Effective mass along ∇y from the ground state's density, in an orthorhombic lattice with space group P2₁2₁2₁

In the infinite continuum, H = −∇² + (∇²√ρ)/√ρ has ground state √ρ, where

ρ = 1 + 0.15 C₁ + 0.15 C₂ + 0.5 C₃ − 0.5 C₄
C₁ = sin x cos y
C₂ = cos x sin z
C₃ = sin y cos z
C₄ = cos x cos y cos z

The coordinates are the phases of the reciprocal basis vectors, in which ∇² = ∂x² + 1.5∂y² + 2∂z². For small k along ∇y the lowest band is φ|k|². Bound φ = m/m*, which is also a mean-field condensate's superfluid fraction at this density.

Bounds are rounded outwards (lower ones down, upper ones up). Percentages come from the printed numbers.

For periodic u, the state √ρ exp(iκ(y + u)) has energy κ²J, where J = ⟨ρ|∇(y + u)|²⟩ is a mean over the cell. The best u is exact to order κ², so φ = min J/1.5. Subdividing the cell proves 0.26 ≤ ρ ≤ 1.74, so φ ≥ 0.26. By Cauchy–Schwarz, any conserved current also gives a lower bound. A uniform one gives φ ≥ 1/⟨1/ρ⟩ ≥ 0.87, and straight streamlines (Leggett) the mean of each line's harmonic mean, φ ≥ 0.88. At fixed y, ρ averages to 1, so no u(y) improves on φ ≤ 1.

Any u has a residual r = ∇·ρ∇(y + u), and correcting it would lower J by exactly ⟨r (−∇·ρ∇)⁻¹ r⟩. Replacing ρ there by its extremes puts the minimum between J − R/0.26 and J − R/1.74, where R = ⟨r (−∇²)⁻¹ r⟩. These 18 waves are needed, with −∇²f = tf:

wave | t | mean square
f₁ = sin x sin y | 2.5 | 1/4
f₂ = cos y cos z | 3.5 | 1/4
f₃ = cos x sin y cos z | 4.5 | 1/8
f₄ = cos x | 1 | 1/2
f₅ = sin x cos z | 3 | 1/4
f₆ = sin 2y | 6 | 1/2
f₇ = cos x cos 2y | 7 | 1/4
f₈ = sin 2x sin y sin z | 7.5 | 1/8
f₉ = sin x cos 2y cos z | 9 | 1/8
f₁₀ = cos x cos 2z | 9 | 1/4
f₁₁ = sin y sin 2z | 9.5 | 1/4
f₁₂ = cos 2x sin 2y | 10 | 1/4
f₁₃ = cos x cos y sin 2z | 10.5 | 1/8
f₁₄ = sin 2x sin 2y cos z | 12 | 1/8
f₁₅ = cos 2x sin y sin 2z | 13.5 | 1/8
f₁₆ = sin 2y cos 2z | 14 | 1/4
f₁₇ = cos x cos 2y cos 2z | 15 | 1/8
f₁₈ = cos 2x sin 2y cos 2z | 18 | 1/8

∇y·∇C₁ = −1.5 f₁, ∇y·∇C₂ = 0, ∇y·∇C₃ = 1.5 f₂ and ∇y·∇C₄ = −1.5 f₃. So u = 0 has r = −0.225 f₁ + 0.75 f₂ + 0.75 f₃ and R = 0.225²×(1/4)/2.5 + 0.75²×(1/4)/3.5 + 0.75²×(1/8)/4.5 ≈ 0.06087, giving 0.843 ≤ φ ≤ 0.977, which gains nothing from below. Next vary u in f₁, f₂ and f₃.

−∇·(C₁∇f₁) = (3/4) f₆ − (5/4) f₁₂
−∇·(C₂∇f₁) = (7/4) f₈
−∇·(C₃∇f₁) = (1/2) f₅ − 2 f₉
−∇·(C₄∇f₁) = (5/4) f₁₄
−∇·(C₁∇f₂) = f₅ + (5/2) f₉
−∇·(C₂∇f₂) = (11/4) f₁₃
−∇·(C₃∇f₂) = (3/4) f₆ + (7/4) f₁₆
−∇·(C₄∇f₂) = (3/4) f₇ + f₁₀ + (7/4) f₁₇
−∇·(C₁∇f₃) = (7/4) f₁₄
−∇·(C₂∇f₃) = (11/8) f₁₁ + (15/8) f₁₅
−∇·(C₃∇f₃) = (1/4) f₄ − f₇ + (5/4) f₁₀ − 2 f₁₇
−∇·(C₄∇f₃) = (3/8) f₆ + (5/8) f₁₂ + (7/8) f₁₆ + (9/8) f₁₈

With coefficients c₁, c₂ and c₃, J = 1.5 + 0.1125 c₁ − 0.375 c₂ − 0.1875 c₃ + 0.625 c₁² + 0.875 c₂² + 0.5625 c₃². Near its minimum, u = −0.09 f₁ + 0.21 f₂ + 0.17 f₃ has J ≈ 1.43916 and
r = 0.015 f₂ − 0.015 f₃ − 0.02125 f₄ − 0.009 f₅ − 0.03675 f₆ + 0.16375 f₇ + 0.023625 f₈ − 0.16875 f₉ − 0.00125 f₁₀ − 0.0350625 f₁₁ + 0.03625 f₁₂ − 0.086625 f₁₃ − 0.100875 f₁₄ − 0.0478125 f₁₅ − 0.109375 f₁₆ + 0.35375 f₁₇ + 0.095625 f₁₈.
Then R ≈ 0.003332 (its largest parts being 31% from f₁₇, 29% from f₇ and 12% from f₉), so 0.9508 ≤ φ ≤ 0.9582. The best u has the symmetry of ∇y·∇ρ, and all such waves up to a cutoff give:

symmetrized waves in u | J/1.5 ≤ | φ ≥ | φ ≤ | width/(1 − φ) | time
7 with t ≤ 4.5 | 0.9593 | 0.9512 | 0.9581 | 16% | 1 ms
18 with t ≤ 9 | 0.9583 | 0.9536 | 0.9576 | 9.3% | 5 ms
42 with t ≤ 17 | 0.95700 | 0.95639 | 0.95691 | 1.2% | 1 ms
96 with t ≤ 28.5 | 0.95686 | 0.95669 | 0.95683 | 0.32% | 6 ms
214 with t ≤ 49.5 | 0.9568016 | 0.9567920 | 0.9568002 | 0.019% | 9 ms
472 with t ≤ 84.5 | 0.95679816 | 0.95679761 | 0.95679808 | 0.0011% | 27 ms

So 1.04515259 ≤ m*/m ≤ 1.04515312. Second order in ρ − 1 gives 1 − 0.06087/1.5, which is provably too high, by about 6.1% of 1 − φ. Along ∇x, φ lies in [0.9882, 0.9883], so that direction is lighter. Along ∇z, φ lies in [0.9430, 0.9431], so that direction is heavier.

Changing the modulation gives:

ρ | second order | certified φ
1 + 0.075 C₁ + 0.075 C₂ + 0.25 C₃ − 0.25 C₄ | 0.9899 | [0.9897, 0.9898]
1 + 0.15 C₂ + 0.5 C₃ − 0.5 C₄ | 0.9628 | [0.9605, 0.9606]
1 + 0.15 C₁ + 0.5 C₃ − 0.5 C₄ | 0.9594 | [0.9569, 0.9570]
1 + 0.15 C₁ + 0.15 C₂ − 0.5 C₄ | 0.9862 | [0.9858, 0.9859]
1 + 0.15 C₁ + 0.15 C₂ + 0.5 C₃ | 0.9698 | [0.9686, 0.9687]